Moment hierarchy for the mixed-spin (1/2, 1) Heisenberg model on the Union Jack lattice with centred triangles, J = (−1, 0.5, 1, 0.3)

Spins 1/2 (A and C sites) and 1 (B sites) sit on the infinite Union Jack lattice with centred triangles. Its 2D cell has six sites (A, B, C1 to C4), and A(1,0) is A shifted by (1,0) cells. Each cell's 18 bonds form four symmetry classes:
class 1, J₁ = −1: A–A(1,0), A–A(0,1) (making a connected net)
class 2, J₂ = 0.5: A–B, A–B(1,0), A–B(0,−1), A–B(1,−1) (making a connected net)
class 3, J₃ = 1: A–C1, A–C1(1,0), A–C2, A–C2(1,0), A–C3, A–C3(0,−1), A–C4, A–C4(0,−1) (spokes, making a connected net)
class 4, J₄ = 0.3: B–C1(0,1), B–C2, B–C3, B–C4(−1,0) (spokes, making four-arm stars)
H = Σ J Sᵢ·Sⱼ counts each bond once, with ħ = 1. Bound the ground-state energy per site, e.

Bounds and proved ranges are rounded outwards (lower ends down, upper ends up). Gaps and percentages come from the printed numbers.

Let c₁, c₂, c₃, c₄ be the means of ⟨S·S⟩ over each class. Then e = −(1/3)c₁ + (1/3)c₂ + (4/3)c₃ + 0.2 c₄. Adding angular momenta shows −c₁ ≥ −1/4 on a bond, 8c₃ ≥ −5/2 on an eight-arm star, c₁ + 2c₂ + 2c₃ + c₄ ≥ −7/4 on a tetrahedron (A, C3, A(0,1), B) and c₂ + 2c₃ + 2c₄ ≥ −2 on a braced square (A, B, C2, C3). Multiplying by 22/45, 11/90, 7/45 and 1/45 and summing gives e ≥ −0.7445.

Any state bounds e from above. These repeat a unit along the given cell vectors, perhaps with commuting or disjoint gates on top, so that interval arithmetic can evaluate them on the infinite lattice.
optimized unit | repeated by | e ≤
six unentangled spins | (1,0) (0,1) | −0.4833
six spins with 18 commuting gates exp(−iθSᶻSᶻ), one a bond, in local axes | (1,0) (0,1) | −0.5372
one 13-site and one 11-site cluster | (2,−2) (1,1) | −0.5155
one 12-site cluster joined by two 4-site gates | (1,1) (1,−1) | −0.5339

The matrix ⟨P†Q⟩ over any list of operators is positive semidefinite in every state. A ground state averaged over symmetries keeps its energy, so entries can be equated under translations and 8 point operations, and many vanish or coincide by spin symmetries and time reversal. Optimizing over the remaining entries, or moments, is a semidefinite program, whose dual certificate is verified in interval arithmetic. Lists are centred on A, B and C1, with 1 included, and reach is the sum of an operator's sites' distances from the centre, in bonds. For example, with A, A(1,0), B as sites 0 to 2, the matrix's real part, summed over components, includes
P \ Q | S₀ | S₁ | S₂ | iS₀×S₁ | iS₀×S₂
S₀ | 3/4 | c₁ | c₂ | −c₁ | −c₂
S₁ | c₁ | 3/4 | ⟨S₁·S₂⟩ | c₁ | 0
S₂ | c₂ | ⟨S₁·S₂⟩ | 2 | 0 | c₂
iS₀×S₁ | −c₁ | c₁ | 0 | 3/8 − (1/2)c₁ | (1/2)⟨S₁·S₂⟩
iS₀×S₂ | −c₂ | 0 | c₂ | (1/2)⟨S₁·S₂⟩ | 1 − (1/2)c₂

rung | operators added (how many at each centre) | moments | e ≥ | relative gap to −0.5372 | uncertified c₁, c₂, c₃, c₄ | seconds
1 | Sᵢ to reach 1 (17+9+4) | 22 | −1.4133 | 163% | 0.75, −1.22, −0.75, 1.22 | <0.1
2 | Sᵢ to reach 3 (121+109+80) | 203 | −1.4133 | 163% | 0.75, −1.22, −0.75, 1.22 | 0.3
3 | Sᵢ·Sⱼ on bonds to reach 4 (152+120+74) | 746 | −0.7531 | 40% | 0.25, −0.10, −0.43, −0.32 | 1
4 | Sᵢ×Sⱼ on bonds to reach 3 (96+64+37) | 1328 | −0.6057 | 13% | 0.23, −0.46, −0.31, 0.19 | 5
5 | rank-2 SᵢSⱼ on bonds to reach 3 (96+64+37) | 1328 | −0.6057 | 13% | 0.23, −0.46, −0.31, 0.19 | 6
6 | Sᵢ to reach 4 (209+197+156); Sᵢ·Sⱼ on bonds to reach 7 (472+440+335); Sᵢ×Sⱼ on bonds to reach 5 (248+216+147); rank-2 SᵢSⱼ on bonds to reach 5 (248+216+147) | 4206 | −0.6056 | 13% | 0.23, −0.46, −0.31, 0.19 | 150
Rank 2 is the symmetric traceless part of the tensor product. The levels of an eight-arm star require 8c₃ ≥ −2.5, but rungs 1, 2 and 3 have −6.00, −6.00 and −3.44. Rung 4 has −2.48.

Starting from rung 5's −0.6057, each group of operators is either dropped or extended by one shell, and the extensions' gains were used to choose rung 6:
operators | e ≥ if dropped | next reach (how many) | moments | e ≥ if extended
Sᵢ | −0.6270 | 4 (209+197+156) | 1482 | −0.6056
Sᵢ·Sⱼ on bonds | −0.6057 | 5 (248+216+147) | 1746 | −0.6057
Sᵢ×Sⱼ on bonds | −0.6270 | 4 (152+120+74) | 1803 | −0.6056
rank-2 SᵢSⱼ on bonds | −0.6057 | 4 (152+120+74) | 1803 | −0.6057
Adding Sᵢ·Sⱼ on bonds gained 0.6602 at first, but none of that is lost by dropping them now.

Rung 6 raises the −0.7445 worked out above to −0.6056, with a separate certificate that isn't printed. So −0.6056 ≤ e ≤ −0.5372, which is 0.0539 to 0.1223 below the unentangled state's −0.4833. Minimizing and maximizing a mean under rung 5 and e ≤ −0.5372 bounds it too.
symmetry-averaged mean | rung 6, uncertified | best trial state | proved range
c₁ | 0.232 | 0.222 | ≥ 0.111
c₂ | −0.464 | −0.519 | −0.623 to 0.155
c₃ | −0.309 | −0.292 | not run
c₄ | 0.194 | 0.496 | ≥ −0.637
S·S on A–C1(0,1) (2 steps) | −0.256 | not run | −0.366 to 0.024
S·S on A–C1(0,−1) (2 steps) | −0.258 | not run | −0.378 to 0.034 (valid, but the solve stopped short)
S·S on A–C1(−1,1) (3 steps) | −0.255 | not run | −0.406 to 0.143
S·S on A–C1(−1,−1) (3 steps) | −0.254 | not run | not run
S·S on A–C1(−1,2) (4 steps) | −0.254 | not run | not run

At other values of J₂, rung 5 and a state with commuting gates, its repeating unit and angles chosen afresh for each row, give these bounds, beside the rung's uncertified means:
J₂ | e ≥ | e ≤ | relative gap | c₁ | c₂ | c₃ | c₄ | S·S on A–C1(0,1)
−0.1 | −0.6584 | −0.6175 | 6.6% | 0.22 | 0.47 | −0.31 | −0.68 | −0.24
0.1 | −0.5975 | −0.5576 | 7.2% | 0.22 | 0.44 | −0.31 | −0.68 | −0.23
0.3 | −0.5620 | −0.5000 | 12% | 0.22 | −0.08 | −0.31 | −0.30 | −0.24
0.7 | −0.6708 | −0.6075 | 10% | 0.23 | −0.51 | −0.31 | 0.29 | −0.26
0.9 | −0.7409 | −0.6797 | 9.0% | 0.23 | −0.54 | −0.30 | 0.33 | −0.26
1.3 | −0.8909 | −0.8275 | 7.7% | 0.23 | −0.58 | −0.29 | 0.36 | −0.25